Two-sided bounds for a Dirac particle in a logarithmically softened charge

In the continuum in three dimensions (ħ = c = 1, unit mass), the radial Dirac equations are G′ + κG/r = (1 + E − V)F and F′ − κF/r = (1 − E + V)G, with V = −0.2 ln(1 + 4/r). Bound the lowest level above −1 for κ = −1 (1s1/2) and κ = −2 (2p3/2). Errors are relative to the binding energy 1 − E.

Bounds are rounded outwards (lower ones down, upper ones up). Errors come from the printed numbers.

Eliminating F shows that Q = ∫[(G′ + κG/r)²/(1 + E − V) + (1 − E + V)G²] dr vanishes on an eigenfunction. Its denominator is positive for E > −1, as V ≤ 0. Completing the square with any guess y(r) for −F/G gives Q ≥ ∫(1 + y²)(L − E)G² dr, where L = V + (1 − y² + y′ − 2κy/r)/(1 + y²). So E ≥ inf L. Since Q falls as E rises, any G with Q < 0 at a trial energy under 1 puts a level below it (Talman's minimax). Averages are taken in G². From a simple start, and with coefficients from convex optimization, each step adds the term that does best and can be rounded and proved in interval arithmetic, with near ties going to the shorter formula. A few of the others, picked by rank, are compared with it, using unrounded and uncertified optima. The tables give L at a few radii, the lower bound's error, and the time to round and prove it. Errors are measured from the middle of a validated node count's interval.

Take κ = −1 (1s1/2). As V ≥ −0.8/r, E ≥ √(1 − 0.8²) ≥ 0.600 (297%).
1. With y = 0.17, L = V + (0.9711 + 0.34/r)/1.0289 ≥ 0.884, tightest at r ≈ 2.8.
2. Adding 1/(2 + r) removes 98% of the error. That gain would be 90% as large with e^(−0.5r) and 47% with r/(400 + r²). With y = 0.227 − 0.3783/(2 + r), y′ + 2y/r = 0.454/r − 0.3783(4 + r)/(r(2 + r)²) and L ≥ 0.89901, tightest at r ≈ 1.3 and 5.5.
3. Adding r/√(0.25 + r²) removes 63% of the error. That gain would be 85% as large with e^(−2r) and 16% with e^(−5r). With y = 0.201 − 0.376/(2 + r) + 0.02516r/√(0.25 + r²), y′ + 2y/r = 0.402/r − 0.376(4 + r)/(r(2 + r)²) + 0.05032(3 + 8r²)/(1 + 4r²)^(3/2) and L ≥ 0.8992, tightest at r ≈ 1.3 and 4.7.
4. Adding r e^(−r) removes 82% of the error. That gain would be 82% as large with r/(25 + r²) and 6.0% with e^(−r). With y = 0.209 − 0.3884/(2 + r) + 0.018857r/√(0.25 + r²) + 0.00434r e^(−r), y′ + 2y/r = 0.418/r − 0.3884(4 + r)/(r(2 + r)²) + 0.037714(3 + 8r²)/(1 + 4r²)^(3/2) + 0.00434(3 − r)e^(−r) and L ≥ 0.89929, tightest at r ≈ 2.8 and 6.6.
A node count gives 0.8993092 < E < 0.8993093.
step | L(0.7) | L(2.1) | L(4) | L(6.7) | L(10) | error | time
1 | 1.035 | 0.888 | 0.888 | 0.900 | 0.910 | 15% | 20 ms
2 | 0.90206 | 0.89920 | 0.89908 | 0.89904 | 0.89928 | 0.30% | 90 ms
3 | 0.90009 | 0.89932 | 0.89922 | 0.89930 | 0.89965 | 0.11% | 0.3 s
4 | 0.899440 | 0.899300 | 0.899298 | 0.899290 | 0.899358 | 0.019% | 0.4 s
G = r e^(−0.33r) has ⟨V⟩ ≈ −0.1528238 and ⟨0.33²/(1.90028 − V)⟩ ≈ 0.0531016, whose sum is below −0.09972, so E ≤ 0.90028 (0.96%). G = r e^(−0.363√(r² + 2.25)) has ⟨V⟩ ≈ −0.15327233 and ⟨(0.363r/√(2.25 + r²))²/(1.899388 − V)⟩ ≈ 0.05265960, whose sum is below −0.100612, so E ≤ 0.899388 (0.078%). The Schrödinger equation gives about 0.900169, rest mass included, which these bounds exclude even without the node count.

Take κ = −2 (2p3/2). As V ≥ −0.8/r, E ≥ √(1 − (0.8/2)²) ≥ 0.9165 (76%).
1. With y = 0.13, L = V + (0.9831 + 0.52/r)/1.0169 ≥ 0.9494, tightest at r ≈ 7.1.
2. Adding r/(2 + r) removes 96% of the error. That gain would be 96% as large with r/(4 + r²). With y = 0.0183 + 0.1352r/(2 + r), y′ + 4y/r = 0.0732/r + 0.2704(5 + 2r)/(2 + r)² and L ≥ 0.95231, tightest at r ≈ 8.7.
3. Adding 1/(5 + r) removes 95% of the error. That gain would be 99% as large with r/(25 + r²). With y = 0.043 + 0.11302r/(2 + r) − 0.09274/(5 + r), y′ + 4y/r = 0.172/r + 0.22604(5 + 2r)/(2 + r)² − 0.09274(20 + 3r)/(r(5 + r)²) and L ≥ 0.9524267, tightest at r ≈ 3.6 and 11.
A node count gives 0.95243301 < E < 0.95243302.
step | L(3) | L(5.5) | L(8.9) | L(14) | L(20) | error | time
1 | 0.9678 | 0.9504 | 0.9500 | 0.9530 | 0.9559 | 6.4% | 10 ms
2 | 0.95294 | 0.95247 | 0.95232 | 0.95245 | 0.95267 | 0.26% | 0.1 s
3 | 0.9524347 | 0.9524307 | 0.9524275 | 0.9524283 | 0.9524339 | 0.013% | 0.2 s
G = r² e^(−0.26r) has ⟨V⟩ ≈ −0.0806647 and ⟨0.26²/(1.9526 − V)⟩ ≈ 0.0332558, whose sum is below −0.0474, so E ≤ 0.9526 (0.35%). G = r^2.25 e^(−0.29r) has ⟨V⟩ ≈ −0.080460959 and ⟨(0.25/r − 0.29)²/(1.9524398 − V)⟩ ≈ 0.032900663, whose sum is below −0.0475602, so E ≤ 0.9524398 (0.014%).

Without the node counts, the best bounds above put E(−2) − E(−1) between 0.05303 and 0.05315.